Extinction rate of a population with infection, pair annihilation and triplet annihilation

Each site of an infinite chain is empty (0) or holds a particle (1). Strings of adjacent sites change as follows:
1 → 0 at rate 1
10 → 11 and 01 → 11 at rate 0.75 each
11 → 00 at rate 1
111 → 000 at rate 0.5
Bound the gap α above the empty state: the supremum of the rates at which the mean particle number decays exponentially from every finite start.

Bounds are rounded outwards (lower ones down, upper ones up). The percentage width comes from the printed bounds.

Let [w] count the occurrences of a pattern w, with * for any site, and let a prime denote the expected rate of change. Empty sites can be eliminated, as in [10] = [1] − [11]. Then
[1]′ = 0.5[1] − 3.5[11] − 1.5[111]
[11]′ = 1.5[1] − 4.5[11] + 1.5[1*1] − 4.5[111] − [1111]
[1*1]′ = 1.5[11] − 2[1*1] − 4[111] + 1.5[1**1] − 1.75[1*11] − 1.75[11*1] − [1111] − 0.5[1*111] − 0.5[111*1]
[111]′ = 1.5[11] + 1.5[1*1] − 8.5[111] + 0.75[1*11] + 0.75[11*1] − 4.5[1111] − [11111]

Lower bounds. These equations need not close. It is enough to find a combination F, at least a multiple of the particle number, with F′ ≤ −γF in every finite configuration; then α ≥ γ.
- F = [1] has F′ = 0.5[1] − 3.5[11] − 1.5[111]. On the configurations 1, 11, 101, 111, 1001, 1011, 1101, 1111, −F′/F is −0.50, 1.25, −0.50, 2.33, −0.50, 0.67, 0.67, 2.88. In general −F′ + 0.5F = 3.5[11] + 1.5[111] ≥ 0, which does not show decay.
- F = 50[1] − 31[11] = 19[1] + 31[01] has F′ = −21.5[1] − 35.5[11] − 46.5[1*1] + 64.5[111] + 31[1111]. On the configurations 1, 11, 101, 111, 1001, 1011, 1101, 1111, −F′/F is 0.43, 1.14, 0.90, 1.34, 0.43, 1.23, 1.23, 1.17. In general −F′ − 0.42F = 0.02[1] + 0.48[01] + 49[011] + 46.5[101] + 31[0111] ≥ 0, so α ≥ 0.42.
- F = 15[1] − 13[11] − 2[1*1] + 5[111] = 5[1] + 5[01] + 2[001] + 3[010] has F′ = −12[1] + 10.5[11] − 8[1*1] + 1.5[111] − 3[1**1] + 7.25[1*11] + 7.25[11*1] − 7.5[1111] + [1*111] + [111*1] − 5[11111]. On the configurations 1, 11, 101, 111, 1001, 1011, 1101, 1111, −F′/F is 0.80, 0.79, 1.14, 0.98, 0.90, 0.98, 0.98, 0.94. In general −F′ − 0.79F = 0.035[1] + 0.115[010] + 1.08[101] + 1.015[111] + 4.25[0101] + 3[1001] + 4.25[1010] + [00111] + [01110] + [11100] + 2[11111] ≥ 0, so α ≥ 0.79.

Upper bounds. Ending the process once its particles span more than 3 sites only speeds the decay. The shapes 1, 11, 101, 111 then have the generator G = [[−2.5,1.5,0,0], [2,−4.5,0,1.5], [2,0,−5,1.5], [2,2,1,−7]]. The vector f = (14, 13, 11, 11) has −Gf = (15.5, 14, 10.5, 12) ≤ 1.11f, so α ≤ 1.11. Widths 2, 4, 6, 9, 12 with f optimized give 1.51, 0.953, 0.872, 0.8518, 0.84977 (the last in 5 s).

An F with F′ ≥ −γF likewise gives α ≤ γ. Linear programs over the patterns up to each length, verified in integers, give:
length | α ≥ | α ≤ | seconds
1 | fails (≈ −0.50) | 4.50 | 0.2
2 | 0.429 | 1.84 | 0.2
3 | 0.809 | 1.26 | 0.2
4 | 0.837 | 0.998 | 0.2
5 | 0.8471 | 0.904 | 0.4
6 | 0.84907 | 0.872 | 0.7
8 | 0.84954 | 0.8540 | 12

So 0.84954 ≤ α ≤ 0.84977, a width of 0.027% of the upper bound. Of the lengths tried, 2 is the first to prove exponential extinction.